Random springs in a harmonic simple cubic lattice: the zero-point energy

Atoms of mass 1 on the infinite simple cubic lattice have one displacement x each. A site has 6 neighbours. A bond costs ½K(x_i − x_j)², with K = 1. Independently, with probability 1/2, each bond has its stiffness multiplied by 9.
Bound the quantum ground-state energy per atom, e, with ħ = 1.

Bounds and ranges, including those in percent, are rounded outwards (lower ends down, upper ends up). Gaps and other percentages come from the printed bounds.

Let ξ = 1 or 9 be the factor on a bond's stiffness, so that ξ_k = ⟨ξᵏ⟩ = 5, 41, 365, 3281, 29525. With D the force-constant matrix in mass-weighted coordinates, e = ½ tr √D per atom. This is 1.1937 to 1.1939 if every ξ = 1, and 3.5812 to 3.5815 if every ξ = 9. It is jointly concave in the ξ's and, as a trace norm, jointly convex in their square roots. By Jensen's inequality, the uniform crystal with ξ = 5 gives e ≤ 2.670, and that with ξ = 4 = ⟨√ξ⟩² gives e ≥ 2.387. The latter is also the energy of two pure domains, up to rounding.

At most μ₀ = 1 mode per atom can have ω > 0. The moments μ_k = tr Dᵏ per atom are sums over closed walks on the springs. Staying on one has the weight K(1/m_i + 1/m_j), and stepping to another at the same atom ±K/m. Using one bond j times brings a factor ξ_j:
μ₁ = 6ξ₁ = 30
μ₂ = 12ξ₂ + 30ξ₁² = 1242
μ₃ = 24ξ₃ + 180ξ₁ξ₂ + 120ξ₁³ = 60660
μ₄ = 48ξ₄ + 480ξ₁ξ₃ + 270ξ₂² + 1500ξ₁²ξ₂ + 384ξ₁⁴ = 3264858
μ₅ = 96ξ₅ + 1200ξ₁ξ₄ + 1500ξ₂ξ₃ + 5100ξ₁²ξ₃ + 5700ξ₁ξ₂² + 8640ξ₁³ξ₂ + 1200ξ₁⁵ = 187443900

Now 2e sums ω over the modes, and μ_k sums ω²ᵏ. By Hölder's inequality, e ≤ ½√(μ₀μ₁) ≤ 2.7387 and e ≥ ½√(μ₁³/μ₂) ≥ 2.3312. Polynomials that are nonnegative for ω ≥ 0 and have no odd power beyond ω, summed over the modes, do better:
(ω − 4)²(ω − 7)²(ω² + 22ω + 149) = ω⁶ − 158ω⁴ + 13605ω² − 74536ω + 116816 ≥ 0, so 149072e ≤ 116816μ₀ + 13605μ₁ − 158μ₂ + μ₃, or e ≤ 2.6121.
ω(ω − 5)²(ω − 8)²(209ω³ + 5434ω² + 50441ω + 175760) = 209ω⁸ − 38802ω⁶ + 2673089ω⁴ − 102084800ω² + 281216000ω ≥ 0, so 562432000e ≥ 102084800μ₁ − 2673089μ₂ + 38802μ₃ − 209μ₄, or e ≥ 2.5139.

Such polynomials with n double roots need the moments up to μ_2n, and the best roots are Gauss nodes. The moments are exact, from an expansion in the fluctuations of ξ with the listed number of terms.
n | μ_2n/μ_(2n−1) | terms | e ≥ | e ≤ | gap/upper bound | seconds from n − 1 to n
2 | 53.8 | 262 | 2.518 | 2.612 | 3.6% | 0.003
3 | 60.2 | 3290 | 2.564 | 2.596 | 1.2% | 0.01
4 | 64.1 | 39965 | 2.5788 | 2.5918 | 0.50% | 0.1
5 | 66.8 | 477243 | 2.5843 | 2.5906 | 0.24% | 2
In all, 2.5843 ≤ e ≤ 2.5906.

The random mixture lies 8.2% to 8.6% above two pure domains. At other probabilities, with n = 4:
probability | μ₁ | μ₂ | e ≥ | e ≤ | excess over domains
0.1 | 10.8 | 205.2 | 1.5002 | 1.5173 | 4.7% to 6.0%
0.25 | 18 | 522 | 1.9400 | 1.9583 | 8.3% to 9.4%
0.75 | 42 | 2202 | 3.1150 | 3.1232 | 4.3% to 4.7%
0.9 | 49.2 | 2893.2 | 3.3992 | 3.4059 | 1.6% to 1.9%